Closing an energy window from both sides: one Co–C σ bond and one C–N π bond of CoCN

CoCN. Bond lengths in Å: Co–C 1.87; C–N 1.17. We keep 4 electrons in 5 localized RHF/def2-SVP orbitals, and freeze the other 36. Filled in the mean field: 1 = σ(Co–C), 2 = π(C–N). Empty: 3 = σ*(Co–C), 4 = π*(C–N), 5 = outer σ(Co–C). Outer orbitals lie beyond the valence shells.

H = Σ h_pq E_pq + ½ Σ (pq|rs)(E_pq E_rs − δ_qr E_ps), where E_pq = a_p†a_q + b_p†b_q, and a and b annihilate up and down electrons. Our bounds are for this finite model, defined by these rounded integrals, with h_pq = h_qp, (pq|rs) = (qp|rs) = (rs|pq) and all others zero. All energies are in millihartree.
h11 = −1873, h22 = −1646, h33 = −925, h44 = −1337, h55 = −700, h13 = 258, h15 = 175, h24 = −144, h35 = −175
(11|11) = 583, (11|22) = 371, (11|33) = 336, (11|44) = 426, (11|55) = 442, (22|22) = 516, (22|33) = 222, (22|44) = 517, (22|55) = 294, (33|33) = 327, (33|44) = 248, (33|55) = 308, (44|44) = 551, (44|55) = 334, (55|55) = 373
(12|12) = 24, (13|13) = 63, (14|14) = 46, (15|15) = 73, (23|23) = 4, (24|24) = 150, (25|25) = 8, (34|34) = 9, (35|35) = 69, (45|45) = 15
(11|13) = −116, (11|15) = −83, (11|24) = 109, (11|35) = 140, (22|13) = −75, (22|15) = −49, (22|24) = −43, (22|35) = 84, (33|13) = −12, (33|15) = −26, (33|24) = 51, (33|35) = 27, (44|13) = −94, (44|15) = −69, (44|24) = −21, (44|35) = 103, (55|13) = −69, (55|15) = −56, (55|24) = 82, (55|35) = 88
(12|14) = 32, (12|23) = −7, (12|25) = −5, (12|34) = −12, (12|45) = −10, (13|15) = 57, (13|24) = −34, (13|35) = −55, (14|23) = −10, (14|25) = −9, (14|34) = −18, (14|45) = −16, (15|24) = −31, (15|35) = −41, (23|25) = 4, (23|34) = 6, (23|45) = 7, (24|35) = 36, (25|34) = 6, (25|45) = 11, (34|45) = 10

We want a narrow window on the energy E of the lowest singlet. Is the lower bound or the trial state more at fault? The variational 2-RDM (two-electron reduced density matrix) lower bound, or bootstrap, is a semidefinite program. Its unknowns are the one- and two-body moments (expectation values), and it minimizes ⟨H⟩ under conditions that the true state meets. The moments that it finds, the minimizer, need not be those of any state. They can be taken real, and averaged over spin rotations and the changes of orbitals' signs that leave H unchanged. We start with the sum rules ⟨N⟩ = 4, ⟨E_pq N⟩ = 4⟨E_pq⟩ and ⟨S²⟩ = 0, and with ⟨O†O⟩ ≥ 0 for every O that removes two electrons (the P condition), adds two (Q) or moves one (G). At each step we try further conditions, going on to larger ones, up to a limit, if none gains much. We shortlist them by their results, and from that list keep the cheapest that gains at least three quarters as much as the best. We then try some larger trial states, and take the smallest that would gain more than that condition did. As if full CI were out of reach, we allow at most 42 coefficients.

For orbital 1, say, α1 = a1†a1, β1 = b1†b1, α1′ = 1 − α1, n1 = E11, m1 = 2 − n1, S1 is its spin, and s1 and d1 project on single and double occupation. A configuration lists the number of electrons in each orbital. The upper bound comes from a cheap configuration-interaction (CI) trial state, here CI in the configurations 22000, 20020 and 02101, at −4533.429. Its main configurations, with their weights rounded down, are 22000 96.7%, 20020 2.9%, 02101 0.26%. We start from the minimizer's likeliest configuration, and add others, now and later, in order of their gains in perturbation theory. Numbers are computed in floating point unless they are called proved. Proved bounds are rounded outwards. Unproved energies and gains can be off by 1 in their last digit, as we round them so that they add up. Working uses the printed numbers, an expectation value given without working uses the unrounded moments, and a 0 may be a small number rounded.

Step 1. P, Q and G give −4546.437, which leaves a gap of 13.008. We show a few of the moments, rounded, in units of 10⁻⁴. We mostly pick ones that differ a lot from the trial state's, or that a test below depends on.
moment | meaning | trial state | minimizer
d4 | π*(C–N) doubly occupied | 295 | 313
m1 | holes in σ(Co–C) | 54 | 217
n3 | electrons in σ*(Co–C) | 27 | 157
m2n4 | holes in π(C–N) times electrons in π*(C–N) | 1179 | 1261
S1·S4 | spin correlation of σ(Co–C) and π*(C–N) | 0 | 11
E31² | a pair from σ(Co–C) to σ*(Co–C) | 0 | −1322
E41² | a pair from σ(Co–C) to π*(C–N) | 0 | −745
Against the trial state, the minimizer changes the terms of H that move no electrons by +11.85. Among the others, it saves most on moving a pair from σ(Co–C) to σ*(Co–C) (−8.33), then two electrons from σ(Co–C) and π(C–N) to σ*(Co–C) and π*(C–N) (−6.59), then a pair from σ(Co–C) to outer σ(Co–C) (−4.99).
With K = n3 + n4 + n5 electrons excited, ⟨K(K − 1)⟩/⟨K⟩ would be 1 for double excitations alone. It is 1.00 in the trial state and 1.24 in the minimizer, whose excitations come in larger bunches.

Erdahl's T1 condition is ⟨O†O + OO†⟩ ≥ 0 for any sum O of products of three annihilators. The three-body terms cancel. T2 is like T1, but for products of a creator followed by two annihilators. The negative eigenvalues of the whole T1 matrix, over spin orbitals, add up to −378 in those units, with most weight on products of the orbitals 124 (13%), 224 (12%), 244 (11%) and 134 (9%). Those of T2 add up to −2255, led by 1†24 (8%), 4†13 (7%), 3†24 (7%) and 2†13 (7%).

To find the numbered tests, we scan thousands of simple inequalities at the minimizer, and pick a few that it breaks, favouring short ones with a large estimated gain.

(1) The spin of σ(Co–C) can couple to π*(C–N) only while that holds one electron, and S1·S4 is −¾ in a singlet and ¼ in a triplet. So S1·S4 ≤ ¼ s4.
⟨¼ s4 − S1·S4⟩ = ¼(17) − 11 = −6.75, which is impossible. The trial state gives 0.

(2) This tests the amplitude for moving a pair from σ(Co–C) to π*(C–N) with the T1 operators u = a2a4b4, v = a2a3b3 and w = a1b1a2, writing (u,v) for ⟨u†v + vu†⟩.
(u,u) = ⟨α2α4β4 + α2′α4′β4′⟩ = ⟨α2′ − α2′α4 − α2′β4 + α4β4⟩ = 320 − 319 − 312 + 313 = 2
(v,v) = ⟨α2α3β3 + α2′α3′β3′⟩ = ⟨α2′ − α2′α3 − α2′β3 + α3β3⟩ = 320 − 21 − 24 + 49 = 324
(w,w) = ⟨α1β1α2 + α1′β1′α2′⟩ = ⟨1 − α1′ − β1′ − α2′ + α1′β1′ + α1′α2′ + β1′α2′⟩ = 10000 − 109 − 109 − 320 + 96 + 27 + 35 = 9620
(u,v) = ⟨a4†b4†b3a3⟩ = −10
(u,w) = ⟨a4†b4†b1a1⟩ = −373
(v,w) = ⟨a3†b3†b1a1⟩ = −661
For O = 20u + 2v + w, (O,O) = 400(2) + 4(324) + 9620 + 80(−10) + 40(−373) + 4(−661) = −6648, which is impossible. The trial state gives 10858. Mixing in 6648/17506 ≈ 38% of the trial state would repair it, so alone it can close at most that much of the gap.

T2′ extends T2 by letting each of its two squares add its own single annihilators, on any of the same orbitals, to O. Braces limit O to some orbitals. Three sets in braces give the orbitals for each of O's three factors. Doublet or quartet limits O to that spin. We can ask that a few orbitals have a positive reduced density matrix, with only the electron numbers and spins that the other orbitals can complete. Its higher moments are new unknowns, shared with any other condition on those orbitals.
A condition's cost is its number of Lagrange multipliers: one for an equation or inequality, and r(r + 1)/2 for each spin block with r rows, which makes 1000 for P, Q and G. Its least eigenvalue is that of its matrix at the current minimizer, in the moments' units, with a row for each distinct product of operators. Its gain is the rise in the bound when we add it and solve again. A density matrix has a row for each allowed state. Higher moments are chosen to make the least eigenvalue as large as possible, even where kept conditions share them.
To search for good orbitals for a type of condition, we estimate the gains of many choices, solve with up to three of the most promising, and list the best. Other candidates may just take the orbitals of a numbered test. In all we solve with 15 conditions, and list 8.
condition | cost | least eigenvalue | gain
(2) alone | 1 | – | 0.212
density matrix of {1,4} | 15 | −3.5 | 0.220
(1) for every choice of orbitals | 20 | – | 0.220
quartet T2 on {1,2,4} | 45 | −19 | 0.733
T2′ on {1,4} | 81 | −13 | 0.209
T2′ on {1,4}†{1}{2,4} | 115 | −9.7 | 0.193
(2) for every choice of orbitals | 120 | – | 0.212
T1 on {4}{1,2}{1,2,3,4,5} | 120 | −19 | 0.907
We keep quartet T2 on {1,2,4}, and the gap falls to 12.275.

We can also lower the upper bound. The trial state has 3 coefficients, one for each spin-adapted configuration, and we try some with more.
trial state | coefficients | fall in energy
the same CI with 02200 and 11110 added | 6 | 5.782
the same CI with 02200, 11110, 02002, 11011, 02020, 00121, 21010 and 00220 added | 13 | 10.456
CISD (up to two electrons moved from 22000) | 28 | 10.226
multireference CISD (up to two electrons moved from 22000 or 20020) | 39 | 10.902
We move to the same CI with 02200 and 11110 added, at −4539.211, and the gap falls to 6.493.

Step 2. The unit is now 10⁻⁵.
moment | meaning | trial state | minimizer
m1 | holes in σ(Co–C) | 1331 | 2036
m1n3 | holes in σ(Co–C) times electrons in σ*(Co–C) | 1887 | 2617
m1n4 | holes in σ(Co–C) times electrons in π*(C–N) | 274 | 1106
m2n4 | holes in π(C–N) times electrons in π*(C–N) | 11604 | 12402
E51² | a pair from σ(Co–C) to outer σ(Co–C) | 0 | −7003
⟨K(K − 1)⟩/⟨K⟩ is 1.16, against 1.00 in the trial state.

The negative eigenvalues of T1 add up to −2226, led by 124 (16%), 123 (13%), 134 (11%) and 224 (10%). Those of T2 add up to −11954, led by 4†24 (7%), 3†24 (7%), 2†13 (6%) and 1†14 (5%).

(3) This tests the amplitude for moving two electrons from π(C–N) and σ*(Co–C) to σ(Co–C) and π*(C–N) with the T1 operators u = b1a2a4, v = a2b2a3 and w = a2b2a5.
(u,u) = ⟨β1α2α4 + β1′α2′α4′⟩ = ⟨α4 + β1′α2′ − β1′α4 − α2′α4⟩ = 3170 + 284 − 298 − 3135 = 21
(v,v) = ⟨α2β2α3 + α2′β2′α3′⟩ = ⟨α3 + α2′β2′ − α2′α3 − β2′α3⟩ = 781 + 3028 − 261 − 194 = 3354
(w,w) = ⟨α2β2α5 + α2′β2′α5′⟩ = ⟨α5 + α2′β2′ − α2′α5 − β2′α5⟩ = 283 + 3028 − 41 − 53 = 3217
(u,v) = ⟨−a4†b1†b2a3⟩ = −501
(u,w) = ⟨−a5†b2†b1a4⟩ = −244
(v,w) = ⟨a5†a3 − a5†a3α2′ − a5†a3β2′⟩ = 385 − 63 − 79 = 243
For O = 14u + 2v + w, (O,O) = 196(21) + 4(3354) + 3217 + 56(−501) + 28(−244) + 4(243) = −13167, which is impossible. The trial state gives 5348.

(4) X = α3 + β3 + β5 − β1′ takes integer values, so X(X − 1) ≥ 0.
⟨½X(X − 1)⟩ = ⟨β1′ − β1′α3 − β1′β3 − β1′β5 + α3β3 + α3β5 + β3β5⟩ = 1018 − 605 − 703 − 281 + 417 + 133 + 1 = −20, which is impossible. The trial state gives 0.

We solve with 19 conditions, and list 9. From a long list like this one we also drop some at random, but never the best of all.
condition | cost | least eigenvalue | gain
(3) with any coefficients | 6 | −66 | 0.186
T2 on {1,2} | 39 | 78 | 0.000
T1 on {2}{1,2}{3,4,5} | 51 | −139 | 0.333
density matrix of {1,3,5} | 91 | −2.8 | 0.029
T1 on {4}{1,2}{1,2,3,4,5} | 120 | −137 | 0.285
T1 on {1,2,3,4} | 220 | −157 | 0.604
quartet T2 on {1,2,3,4,5}†{1,3,4}{2,3,4} | 465 | −182 | 0.851
density matrix of {1,2,3,4} | 475 | −17 | 1.006
T1 on {1,4}{1,2,3}{2,3,4,5} | 480 | −188 | 1.022
We keep quartet T2 on {1,2,3,4,5}†{1,3,4}{2,3,4}, and the gap falls to 5.642.

trial state | coefficients | fall in energy
CI with no singly occupied orbital (DOCI) | 10 | −2.537
the same CI with 02002, 02020, 11011 and 12100 added | 11 | 4.278
the same CI with 02002, 02020, 11011, 12100, 00220, 00121, 21010 and 00022 added | 15 | 4.953
CI with at most two singly occupied orbitals | 40 | 1.430
We move to the same CI with 02002, 02020, 11011 and 12100 added, at −4543.489, and the gap falls to 1.364.

Step 3. The unit is now 10⁻⁴.
moment | meaning | trial state | minimizer
m2 | holes in π(C–N) | 580 | 625
n3 | electrons in σ*(Co–C) | 105 | 133
n4 | electrons in π*(C–N) | 596 | 633
E31² | a pair from σ(Co–C) to σ*(Co–C) | −1033 | −1180
E42² | a pair from π(C–N) to π*(C–N) | −3252 | −3352
Against the trial state, the minimizer changes the terms of H that move no electrons by +3.32. Among the others, it saves most on moving a pair from π(C–N) to π*(C–N) (−1.50), then a pair from σ(Co–C) to σ*(Co–C) (−0.93), then two electrons from σ(Co–C) and π(C–N) to π*(C–N) and outer σ(Co–C) (−0.53).

The negative eigenvalues of T1 add up to −52, led by 125 (17%), 115 (14%), 124 (13%) and 234 (10%). Those of T2 add up to −394, led by 4†15 (7%), 4†24 (6%), 3†15 (5%) and 5†34 (5%).

We solve with 18 conditions, and list 8.
condition | cost | least eigenvalue | gain
T2 on {1,2} | 39 | 5.1 | 0.000
T1 on {1,3,4,5} | 220 | −3.8 | 0.093
quartet T2 on {1,2,3,5} | 300 | −2.8 | 0.073
density matrices of {1,2,3}, {1,2,4}, {1,3,5} and {2,3,5} | 364 | −0.25 | 0.195
T1 on {1,4}{1,2,3}{2,3,4,5} | 480 | −5.2 | 0.210
T2′ on {1,2,4} | 606 | −1.3 | 0.009
all of T1 | 875 | −6.5 | 0.313
T2 on {1,2,4}†{1,3,4}{2,4,5} | 1626 | −2.8 | 0.154
We keep all of T1, and the gap falls to 1.051.

trial state | coefficients | fall in energy
the same CI with 00220 and 00121 added | 13 | 0.469
the same CI with 00220, 00121, 00022 and 21010 added | 15 | 0.675
CISD (up to two electrons moved from 22000) | 28 | 0.166
multireference CISD (up to two electrons moved from 22000 or 20020) | 39 | 0.842
We move to the same CI with 00220 and 00121 added, at −4543.958, and the gap falls to 0.582.

Step 4.
moment | meaning | trial state | minimizer
m1 | holes in σ(Co–C) | 180 | 194
m2 | holes in π(C–N) | 595 | 613
n3 | electrons in σ*(Co–C) | 114 | 128
E31 | an electron from σ(Co–C) to σ*(Co–C) | 230 | 343
E42² | a pair from π(C–N) to π*(C–N) | −3301 | −3337

The whole T1 matrix has hardly any negative part. The negative eigenvalues of T2 add up to −51, led by 4†24 (17%), 4†44 (6%), 2†24 (6%) and 5†34 (6%).

We solve with 12 conditions, and list 6.
condition | cost | least eigenvalue | gain
T2 on {1,2,3} | 423 | 1.1 | 0.000
T1 on {1,4}{1,2,3}{2,3,4,5} | 480 | 0 | 0.000
T2′ on {1,2,3} | 606 | 1.1 | 0.000
quartet T2 | 1275 | −0.83 | 0.047
T2′ on {1,2,3,4} | 2928 | −0.80 | 0.006
all of T2 | 9150 | −5.4 | 0.164
The last addition has cut the gain of T1 on {1,4}{1,2,3}{2,3,4,5} from 0.210 to 0.000. We keep all of T2, and the gap falls to 0.418.

trial state | coefficients | fall in energy
the same CI with 21010 and 00022 added | 15 | 0.206
the same CI with 21010, 00022, 10120 and 12001 added | 17 | 0.335
the same CI with 21010, 00022, 10120, 12001, 10021, 01210, 20002 and 20101 added | 21 | 0.403
multireference CISD (up to two electrons moved from 22000 or 20020) | 39 | 0.373
We move to the same CI with 21010 and 00022 added, at −4544.164, and the gap falls to 0.212.

We stop here, as the gap is under 0.3.

These four additions cost 10535. Leaving out each addition in turn would lose 0.000, 0.000, 0.000 and 0.164. So all of T1, for one, could now be dropped. For comparison, with the last trial state, P, Q and G would leave 0.387 with all of T1 at a cost of 875, or 0.212 with all of T2′ at a cost of 10455.

For the conditions that we kept, the Lagrange multipliers write H as a constant plus terms with nonnegative expectation values (a sum-of-squares certificate, too long to print). Rounding them and the trial state, checking in exact arithmetic and rounding the result outwards proves −4544.376 ≤ E ≤ −4544.164.
Evaluating the certificate in the trial state shows where the remaining gap is, rounded so as to add up: 0.008 in P, 0.004 in all of T1 and 0.200 in all of T2. The other conditions have under 0.001 each. Full CI, which is affordable here, gives −4544.372, so 0.208 of the gap is the trial state's own error.